Closed-form bounds for a benzenoid C₃₄H₂₀ hydrocarbon of eight rings in the Hubbard model

The molecule is C₃₄H₂₀, with the SMILES c1ccc2cc3c(ccc4c3ccc3c4ccc4ccc5ccc6ccccc6c5c43)cc2c1. Its 34 carbons, numbered in that order, have one π orbital each, and the 41 bonds are 1–2–…–31, 32–33–34, 1–34, 4–33, 6–11, 7–32, 10–15, 14–31, 18–31, 21–30 and 24–29. The Hamiltonian is H = −t Σ hᵢⱼ + U Σ nᵢ↑nᵢ↓, where hᵢⱼ = Σσ (c†ᵢσ cⱼσ + h.c.) hops along a bond. Here t = 1 and U = 2.4, so energies are in units of t.

We bracket E₀, the lowest energy of this finite lattice model with 34 π electrons, from the bond graph and its spectrum. Working figures are rounded, while bounds come from interval arithmetic.

Bounds are rounded outwards (lower ones down, upper ones up), and working figures to the nearest. Gaps and percentages come from the printed bounds.

The graph is bipartite, with the 17 atoms 1, 3, 5, 7, 9, 11, 13, 15, 17, 19, 21, 23, 25, 27, 29, 31 and 33 on one sublattice and 17 on the other, so by Lieb's theorem the ground state has spin 0. Its adjacency matrix A has no zero eigenvalues, and the eigenvalues are ±x, where y = x² solves y¹⁷ − 41y¹⁶ + 758y¹⁵ − … − 2209 = 0. So x = 2.58954, 2.45980, 2.26563, 2.06381, 1.83240, 1.63318, 1.53214, 1.44557, 1.34995, 1.27530, 1.17239, 1.07567, 0.93854, 0.79078, 0.65134, 0.56124 and 0.40417. Dropping the repulsion gives E₀ ≥ −2Σx ≥ −48.083.

Langer and Mattis's bound splits H − 20.4 by spin, into two copies of Tσ + 0.6Σsᵢ(nᵢσ − ½), where Tσ is one spin's hopping and sᵢ = 2nᵢ,−σ − 1 = ±1 is conserved. With s the diagonal matrix of those signs, each is at least −½tr√(A² + 0.36 − 0.6(As + sA)). Changing sign on one sublattice reverses only the last term, so by concavity it can be dropped:
E₀ ≥ 20.4 − tr√(A² + 0.36) ≈ 20.4 − 2(2.6581 + 2.5319 + 2.3437 + 2.1493 + 1.9281 + 1.7399 + 1.6454 + 1.5651 + 1.4773 + 1.4094 + 1.3170 + 1.2317 + 1.1139 + 0.9926 + 0.8856 + 0.8216 + 0.7234) = −32.6680, and the certified bound is E₀ ≥ −32.669.

Counting closed walks avoids the eigenvalues. From tr A² = 82, Jensen's inequality gives E₀ ≥ 20.4 − 34√(41/17 + 0.36) ≥ −36.206. The graph has 41 bonds, 62 two-bond paths, 95 three-bond paths, 14 three-armed stars and eight 6-cycles, so tr A⁴ = 2×41 + 4×62 = 330 and tr A⁶ = 2×41 + 12×62 + 6×95 + 12×14 + 12×8 = 1660. The Gauss rule with these moments of y = x² has nodes at the roots of 1124y² − 7345y + 6805, 1.1176 and 5.4171, with weights 23.7660 and 10.2340. It can only overestimate √(y + 0.36), whose fourth derivative is negative, so E₀ ≥ −33.088, which recovers 88% of the 3.537 that Jensen lost.

For upper bounds, let the two spins fill the negative levels of −A with opposite staggered potentials ±Δ. At Δ = 0.4, with ω = √(x² + Δ²), each eigenvalue ±x contributes −x²/ω to the hopping energy and Δ/ω to the total staggered moment.

x | eigenvalues | ω | x²/ω | Δ/ω
2.58954 | 2 | 2.62025 | 2.55919 | 0.15266
2.45980 | 2 | 2.49211 | 2.42791 | 0.16051
2.26563 | 2 | 2.30067 | 2.23112 | 0.17386
2.06381 | 2 | 2.10222 | 2.02610 | 0.19028
1.83240 | 2 | 1.87555 | 1.79024 | 0.21327
1.63318 | 2 | 1.68145 | 1.58630 | 0.23789
1.53214 | 2 | 1.58349 | 1.48246 | 0.25261
1.44557 | 2 | 1.49989 | 1.39322 | 0.26669
1.34995 | 2 | 1.40796 | 1.29433 | 0.28410
1.27530 | 2 | 1.33656 | 1.21685 | 0.29928
1.17239 | 2 | 1.23875 | 1.10958 | 0.32291
1.07567 | 2 | 1.14763 | 1.00822 | 0.34854
0.93854 | 2 | 1.02022 | 0.86340 | 0.39207
0.79078 | 2 | 0.88619 | 0.70564 | 0.45137
0.65134 | 2 | 0.76436 | 0.55503 | 0.52331
0.56124 | 2 | 0.68920 | 0.45704 | 0.58038
0.40417 | 2 | 0.56864 | 0.28727 | 0.70343

The hopping energy is −45.98780, and the moment per atom is m = 0.326656. Each atom's double occupancy is (1 − mᵢ²)/4, and uneven moments only lower the total, so this spin-density wave's repulsion is at most 20.4(1 − m²) ≈ 18.22324, and E₀ ≤ −27.764. A self-consistent unrestricted determinant reaches −27.809, with |n↑ − n↓| = 0.45 (32), 0.43 (5), 0.39 (8), 0.37 (3, 9, 34), 0.35 (12, 13, 17, 23), 0.34 (16, 19, 20, 22), 0.33 (1, 2), 0.32 (25), 0.31 (28), 0.29 (27), 0.28 (26), 0.27 (6, 10, 11), 0.26 (7, 30, 31), 0.25 (4, 14, 15, 33), 0.23 (18, 21) and 0.22 (24, 29) on the atoms in brackets.

The free determinant Φ can also be mixed with Σ(nᵢ↑ − ½)(nᵢ↓ − ½)Φ. Φ's bond orders pᵢⱼ = (sign A)ᵢⱼ run from 0.457 on 6–11 to 0.767 on 8–9. Before rounding, they have Σp⁴ = 5.719 over all pairs and Σp³ = 8.863 over bonds. By Wick's theorem the new state has norm² v = (34 + 2×5.719)/16 = 2.840, and lies (48.083 + 2×8.863)/(4v) = 5.793 above Φ. This two-state mixture has about −27.683 + 2.8965 − √(2.8965² + 5.76v), and gives E₀ ≤ −29.761.

With the two-state mixture, −32.669 ≤ E₀ ≤ −29.761, a gap of 9.8% of that state's binding energy from separate atoms. The ground state is also a trial state at any other U′, with energy E₀ + (U′ − 2.4)D, where D = Σ⟨nᵢ↑nᵢ↓⟩. Langer and Mattis's bound is −44.076 at U′ = 0.5 and −22.061 at U′ = 5.5, so (−22.061 + 29.761)/3.1 ≤ D ≤ (−29.761 + 44.076)/1.9. The mean double occupancy D/34 therefore lies between 0.073 and 0.222.